Seven quantum particles joined as a network of 21 bonds: bounds from springs

Seven distinguishable particles of mass 1, except that number 7 has mass 2, move in the three-dimensional continuum at zero total momentum. They are bonded along 12, 13, 14, 15, 16, 17, 23, 24, 25, 26, 27, 34, 35, 36, 37, 45, 46, 47, 56, 57, 67, and H = Σpᵢ²/2mᵢ + Σ_bonds v(r), with ħ = 1. Bound the ground-state energy E for v = √r and v = r⁴.

Bounds are rounded outwards (lower ones down, upper ones up), and the constants in their formulas in the safe direction. Percentages come from the printed numbers.

If the kinetic energy is at least Σap², with each p conjugate to its bond, then E is at least the sum of the lowest levels e(a) of ap² + v. The naive split divides each particle's 1/2m equally among its bonds. Any springs kr²/2 on the bonds give a split that wastes nothing: if their ground state has ⟨r²⟩ = (3/2)D on a bond, then a = kD²/2 and p = Σₗ⟨rₗ·r⟩pₗ/⟨r²⟩ (optimized Hall–Post). In the tables D, a and e are rounded down in turn, and sums count each bond of a row. For k = 1 the normal modes' z = ω² solve (z − 4)(z − 7)⁵ = 0, and are 4, 7, 7, 7, 7, 7, so Σω = ΣD ≈ 15.23.
bonds | naive a | D | a
12, 13, 14, 15, 16, 23, 24, 25, 26, 34, 35, 36, 45, 46, 56 | 1/12 + 1/12 = 1/6 | 0.755928 | 0.285713
17, 27, 37, 47, 57, 67 | 1/12 + 1/24 = 1/8 | 0.648303 | 0.210148

For v = √r, scaling gives e(a) ≥ 1.83339 a^(1/5). The best springs obey k ∝ 1/D^(3/4), solved by iteration (0.06 s) and rounded.
bond | naive e | e at k = 1 | tuned k | D | a | e
12 (×15) | 1.281 | 1.42705 | 0.87 | 0.80192 | 0.27973 | 1.42102
17 (×6) | 1.209 | 1.34202 | 1 | 0.66746 | 0.22275 | 1.35774
Summing over bonds gives E ≥ 26.469 (naive), 29.45787 (k = 1) and 29.46174 (tuned k). Parabolas α + 0.33 kr²/2 that touch v lie above it, so envelope theory gives Σα + (3/2)Σω ≤ 18.704 + 21.705 × √0.33, and E ≤ 31.173. A Gaussian with variances sD has ⟨H⟩ ≤ 5.4263/s + 24.195 s^(1/4), so E ≤ 29.594 at s = 0.917. Write it as exp(−ρ²/4s). Any function of this hyperradius ρ sees at most −1.2059∇² + 11.871 √ρ in 18 dimensions, the operator that reproduces those terms, so E ≤ 29.568.
Thus 29.46174 ≤ E ≤ 29.568. Relative to the best upper bound, the three splits fall short by 10%, 0.37% and 0.36%, and the envelope misses by 5.4%. Tuning the springs closes 4% of the gap left at k = 1.

For v = r⁴, scaling gives e(a) ≥ 3.79967 a^(2/3). The best springs obey k ∝ D, solved by iteration (0.07 s) and rounded.
bond | naive e | e at k = 1 | tuned k | D | a | e
12 (×15) | 1.150 | 1.64828 | 1 | 0.762492 | 0.290697 | 1.66739
17 (×6) | 0.949 | 1.34306 | 0.88 | 0.673039 | 0.199311 | 1.29648
Summing over bonds gives E ≥ 22.944 (naive), 32.78256 (k = 1) and 32.78973 (tuned k). Parabolas α + 2.76 kr²/2 that touch v lie below it, so envelope theory gives Σα + (3/2)Σω ≥ −9.354 + 22.486 × √2.76, and E ≥ 28.002. A Gaussian with variances sD has ⟨H⟩ ≤ 5.6217/s + 171.59 s², so E ≤ 33.203 at s = 0.254. Functions of its hyperradius see at most −1.2493∇² + 0.47664 ρ⁴ in 18 dimensions, so E ≤ 33.095.
Thus 32.78973 ≤ E ≤ 33.095. Relative to the best upper bound, the three splits fall short by 31%, 0.94% and 0.92%, and the envelope misses by 15%. Tuning the springs closes 2% of the gap left at k = 1.